A screened interlayer exciton

For layers 0.25 apart with screening length r₀ = 10, the attraction is modelled as v = ∫₀^∞ e^(−t) dt/√(r² + 0.0625 + 100t²). In excitonic units the relative motion in the continuum plane has H = −½∇² + V, with V = −v. Enclose E, the lowest level with angular momentum m = 1.

Bounds are rounded outwards (lower ones down, upper ones up), and coefficients so as to lower each tangent and raise the parabola. Gaps and percentages come from the printed numbers.

On radial functions, with measure r dr, H = −½(d²/dr² + (1/r)d/dr) + 0.5/r² + V. Near 0, v ≈ 0.3829, and far out v ≈ 1/r − (3201/32)/r³. Since V ≥ −1/r, the Coulomb level with no nodes, n = 3/2, gives E ≥ −1²/(2·1.5²) = −2/9. V is convex in 1/r, so it lies above its tangent at r = 5.8, −0.0419 − 0.3852/r. Hence E ≥ −0.0419 − 0.3852²/(2·1.5²) ≥ −0.0749. V is concave in r², so it lies below the parabola −0.1159 + 0.0004359r² that touches at r = 8.2. Its frequency is ω = √0.0008718, so E ≤ −0.1159 + 2ω ≤ −0.0568.

The positive function ψ = r (r + 4.1)^(1.271) exp(−0.363r) has
  Hψ/ψ = V − 0.0658845 + 0.0795/r + 0.926373/(r + 4.1) − 0.1722205/(r + 4.1)².
Interval arithmetic shows that this exceeds −0.0689 everywhere, so by Barta's theorem E does too.
Some values, each from the unrounded v:
r | r·v | V | tangent | parabola | Hψ/ψ
0.2 | 0.0718 | −0.359 | −1.97 | −0.116 | 0.179
0.8 | 0.214 | −0.267 | −0.523 | −0.116 | −0.0519
2 | 0.378 | −0.189 | −0.235 | −0.114 | −0.0680
4 | 0.537 | −0.134 | −0.138 | −0.109 | −0.0686
6 | 0.636 | −0.106 | −0.106 | −0.100 | −0.0686
8 | 0.704 | −0.0881 | −0.0901 | −0.0880 | −0.0686
10 | 0.754 | −0.0754 | −0.0804 | −0.0723 | −0.0685
20 | 0.881 | −0.0441 | −0.0612 | 0.0585 | −0.0678
40 | 0.955 | −0.0239 | −0.0515 | 0.582 | −0.0668

Temple's E ≥ ⟨H⟩ − variance/(ρ − ⟨H⟩) needs a floor ρ under all but one level of m = 1. The tangent at r = 11, with n = 5/2, gives −0.01893 − 0.5666²/(2·2.5²) ≥ −0.04462. That is used as ρ. The trial φ = r (1 + 0.35r)exp(−0.35r) has Hφ = r (0.245 − 0.0214375r)exp(−0.35r) + Vφ, so ⟨H⟩ ≈ 0.03063 − 0.09913 = −0.06850, the first term being kinetic, with variance 9.80e-7. Subtracting 9.80e-7/0.0239 gives E ≥ −0.06855.

Lehmann's and Ritz's bounds from r (1 + αr)exp(−αr), with a geometric sequence of α chosen afresh in each row. The moments (uncertified) are Ritz's, and the variance is that of the mixture with the highest Temple bound. Gaps are relative to the binding at the best upper bound.
functions | first α | ratio | ⟨r⟩ | ⟨v⟩ | variance | lower | upper | gap/binding | seconds, given the α
1 | 0.35 | – | 7.71 | 0.0991 | 9.8e-7 | −0.068546 | −0.068504 | 6.1e-4 | 0.006
2 | 0.33 | 1.2 | 7.71 | 0.0993 | 9.7e-7 | −0.068538 | −0.068499 | 5.7e-4 | 0.007
3 | 0.39 | 1.2 | 7.65 | 0.0995 | 3.3e-7 | −0.068515 | −0.068503 | 1.8e-4 | 0.01
5 | 0.4 | 1.2 | 7.67 | 0.0994 | 7.7e-8 | −0.0685084 | −0.0685063 | 3.1e-5 | 0.01
8 | 0.2 | 1.3 | 7.68 | 0.0994 | 8.4e-10 | −0.068507077 | −0.068507041 | 5.3e-7 | 0.02

So −0.068507077 ≤ E ≤ −0.068507041. Half of the variance comes from r < 0.95 with one function, and from r < 1.2 with 8. Relative to the binding energy, the earlier lower bounds fall short of the best upper one by 224% (Coulomb), 9.3% (tangent) and 0.57% (Barta).

Varying r₀:
r₀ | tangent | parabola | lower | upper
3.5 | −0.1252 | −0.0872 | −0.113965 | −0.113964
7 | −0.0907 | −0.0669 | −0.082677 | −0.082676
10 | −0.0749 | −0.0568 | −0.068508 | −0.068507
14 | −0.0618 | −0.0479 | −0.056659 | −0.056658
28 | −0.04007 | −0.0322 | −0.037050 | −0.037049